Blume–Emery–Griffiths model on the two-sublattice honeycomb lattice, with J₁, J₂′, K₁ and D

The infinite two-sublattice honeycomb lattice consists of the integer points (x, y) with x − y ≡ 1 (type A) or 2 (type B) mod 3, with metric R² = x² + xy + y². Each site has a spin S = 0 or ±1, and H = Σ J SᵢSⱼ + Σ K Sᵢ²Sⱼ² + Σ D Sᵢ², counting each pair once, with couplings labelled by symmetry class.

class | R² | example | pairs per site
1 | 1 | (1,0) to (0,1), A–B | 3/2
2′ | 3 | (2,0) to (0,1), B–B | 3/2

Bound the ground-state energy per site, E₀, for (J₁, J₂′, K₁, D) = (5, 3, −2, 4), (3, 2, 1, 1), (3, 1, 1, 1) and (−3, −1, 1, 1).

With spatial averages Q = ⟨S²⟩, C = ⟨SᵢSⱼ⟩ and X = ⟨Sᵢ²Sⱼ²⟩, the energy per site is E = (3/2)J₁C₁ + (3/2)J₂′C₂′ + (3/2)K₁X₁ + (1/2)DQ_A + (1/2)DQ_B. An inequality that holds in every state of a small cluster can be averaged over all the cluster's symmetry images. That makes it a linear constraint on these moments in any configuration, periodic or not. Below, a, b, c, … are the values on a cluster's sites, in order, and brackets give the classes of their pairs. Each step adds a constraint that the last optimum violates, and minimizes E again. The steps were picked from a wider search, with the final certificate known.

For (5, 3, −2, 4), E = 2Q_A + 2Q_B + (15/2)C₁ + (9/2)C₂′ − 3X₁. Term by term, E ≥ −15 at the moments (Q_A, Q_B, C₁, C₂′, X₁) = (0, 0, −1, −1, 1).
On the pair a (1,0), b (0,1) [types AB; in class 1], b² − a²b² ≥ 0 in all 3² states, so L₁ = Q_B − X₁ ≥ 0. It was −1 at the last optimum; now linear programming gives E ≥ −13 at (0, 1, −1, −1, 1).
On the sites of L₁, a² − a²b² ≥ 0 in all 3² states, so L₂ = Q_A − X₁ ≥ 0. It was −1; now E ≥ −12 at (0, 0, −1, −1, 0).
On the sites of L₁, ab + a²b² ≥ 0 in all 3² states, so L₃ = C₁ + X₁ ≥ 0. It was −1; now E ≥ −11 at (1, 1, −1, −1, 1).
On the triangle a (1,0), b (2,0), c (0,1) [types ABB; ab, ac in class 1; bc in 2′], 2a² + b² + c² + 2ab + 2ac + 2bc − a²b² − a²c² ≥ 0 in all 3³ states, so L₄ = Q_A + Q_B + 2C₁ + C₂′ − X₁ ≥ 0. It was −2; now E ≥ −4 at (1, 1, −1/3, −1, 1/3).
On the sites of L₁, −a² − b² + a²b² ≥ −1 in all 3² states, so L₅ = 1 − Q_A − Q_B + X₁ ≥ 0. It was −2/3; now E ≥ −7/2 at (1, 1, 0, −1, 1).
On (1,−1), (2,0), (0,1) [types BBB; all pairs in class 2′], ab + ac + bc ≥ −1 in all 3³ states, so L₆ = 1 + 3C₂′ ≥ 0. It was −2; now E ≥ −3 at (1, 1, −1/3, −1/3, 1).
The certificate is E + 3 = (15/4)L₄ + (3/4)L₅ + (1/4)L₆ + (1 − Q_A) + (1 − Q_B), in which no term is negative. From above, a search of periodic cells suggests S = −1 where x + y ≡ 0 mod 2; otherwise S = +1 (4-site cell). Per cell SᵢSⱼ sums to −2 over 6 and −2 over 6 pairs, which matches the optimum, so E₀ = −3.
Relative to the ordering energy (a uniformly random configuration’s energy minus this one’s), 4/3 + 3 = 13/3, the gap went 277%, 231%, 208%, 185%, 23%, 12%, 0, and dropping one constraint reopens it to 115% (L₄), 7.7% (L₅) or 12% (L₆). For general couplings the multipliers are 3J₁/4 on L₄, (3J₁ + 6K₁)/4 on L₅, (2J₂′ − J₁)/4 on L₆, (−3K₁ − D)/2 on (1 − Q_A) and (−3K₁ − D)/2 on (1 − Q_B). Varying K₁ alone, the proof holds for −5/2 ≤ K₁ ≤ −4/3.

For (3, 2, 1, 1), E = (1/2)Q_A + (1/2)Q_B + (9/2)C₁ + 3C₂′ + (3/2)X₁. With L₁ to L₆, E ≥ −4/3 at (1/3, 1, −1/3, −1/3, 1/3).
On the centred triangle a (1,−1), b (1,0), c (2,0), d (0,1) [types BABB; ab, bc, bd in 1; ac, ad, cd in 2′], 3ab + 2ac + 2ad + 3bc + 3bd + 2cd + a²b² + b²c² + b²d² ≥ −2 in all 3⁴ states, so L₇ = 2 + 9C₁ + 6C₂′ + 3X₁ ≥ 0. It was −2; now E ≥ −5/6 at (0, 1/3, 0, −1/3, 0).
On the sites of L₆, a² + b² + c² + 2ab + 2ac + 2bc ≥ 0 in all 3³ states, so L₈ = Q_B + 2C₂′ ≥ 0. It was −1/3; now E ≥ −13/18 at (1/9, 4/9, −1/9, −2/9, 1/9).
On the centred triangle a (1,−1), b (1,0), c (2,0), d (0,1) [types BABB], add these lines, whose means follow the arrows:
  6b² → 6Q_A
  a² + c² + d² → 3Q_B
  4(ab + bc + bd) → 12C₁
  2(ac + ad + cd) → 6C₂′
  −(a²b² + b²c² + b²d²) → −3X₁
Over 3⁴ states the least sum is 0, so L₉ = 2Q_A + Q_B + 4C₁ + 2C₂′ − X₁ ≥ 0. It was −1/3; now E ≥ −2/3 at (0, 2/3, 0, −1/3, 0).
The certificate is E + 2/3 = (1/6)L₂ + (5/6)L₃ + (1/3)L₇ + (1/3)L₈ + (1/6)L₉. Take S = −1 at (0,1); S = +1 at (2,0); otherwise S = 0, with periods (3,0), (0,3) (6-site √3×√3 cell). Per cell SᵢSⱼ sums to 0 over 9 and −3 over 9 pairs, which matches the optimum, so E₀ = −2/3.
Relative to the ordering energy, 4/3 + 2/3 = 2, the gap went 33%, 8.3%, 2.8%, 0, and dropping one constraint reopens it to 5.6% (L₃), 22% (L₇), 8.3% (L₈) or 2.8% (L₉). Dropping just L₂ costs nothing. The simpler choice of S = −1 where x − y ≡ 2 mod 6; S = +1 for 5; otherwise S = 0 (4-site cell) has moments (0, 1, 0, −1/3, 0), so the certificate's nonzero terms are L₈ = 1/3 and L₉ = 1/3, and it lies (1/3)·(1/3) + (1/6)·(1/3) = 1/6 above the lower bound.

For (3, 1, 1, 1), E = (1/2)Q_A + (1/2)Q_B + (9/2)C₁ + (3/2)C₂′ + (3/2)X₁. With L₁ to L₉, E ≥ −2/3 at (1, 2/3, −2/3, 1/3, 2/3).
The certificate is E + 2/3 = (7/4)L₃ + (1/12)L₇ + (1/2)L₉ + (1/2)(1 − Q_A). Take S = 0 at (0,1); S = +1 at (2,0), (1,2); otherwise S = −1, with periods (3,0), (0,3) (6-site √3×√3 cell). Per cell SᵢSⱼ sums to −6 over 9 and 3 over 9 pairs, which matches the optimum, so E₀ = −2/3.
Relative to the ordering energy, 4/3 + 2/3 = 2, dropping one constraint reopens the gap to 72% (L₃) or 6.7% (L₇). Dropping just L₉ costs nothing. For general couplings the multipliers are (3J₂′ + 3K₁ + 3D − 3J₁)/4 on L₁, (3J₁ − 6J₂′ + 3K₁ + D)/4 on L₃, (6J₂′ + 3K₁ + D − 3J₁)/12 on L₇, (3J₁ − 3J₂′ − 3K₁ − D)/4 on L₉ and (3J₁ − 3J₂′ − 3K₁ − 2D)/2 on (1 − Q_A). Varying J₂′ alone, the proof holds for 1 ≤ J₂′ ≤ 4/3.

For (−3, −1, 1, 1), E = (1/2)Q_A + (1/2)Q_B − (9/2)C₁ − (3/2)C₂′ + (3/2)X₁. With L₁ to L₉, E ≥ −6 at (0, 0, 1, 1, 0).
On (2,0), (0,1) [types BB; in class 2′], the integer N = b−a has ⟨N⟩ = 0 and ⟨N²⟩ = 2Q_B − 2C₂′, so N(N−1) ≥ 0 gives L₁₀ = Q_B − C₂′ ≥ 0. It was −1; now E ≥ −11/2 at (0, 1, 1, 1, 0).
On the sites of L₁, −ab + a²b² ≥ 0 in all 3² states, so L₁₁ = −C₁ + X₁ ≥ 0. It was −1; now E ≥ −7/2 at (1, 1, 1, 1, 1).
The certificate is E + 7/2 = (1/2)L₂ + (1/2)L₁₀ + 2L₁₁ + (5/2)(1 − C₁) + (1 − C₂′). Take S = +1 everywhere. Per cell SᵢSⱼ sums to 3 over 3 and 3 over 3 pairs, which matches the optimum, so E₀ = −7/2.
Relative to the ordering energy, 4/3 + 7/2 = 29/6, the gap went 52%, 41%, 0, and dropping one constraint reopens it to 10% (L₂) or 41% (L₁₁). Dropping just L₁₀ costs nothing. As Q_A = 1 + L₂ + L₁₁ − (1 − C₁), and Q_A ≤ 1 always, any configuration within ε of E₀ has 1 − (2/5)ε ≤ Q_A ≤ 1.

The searches whose results were kept took 0.3 s.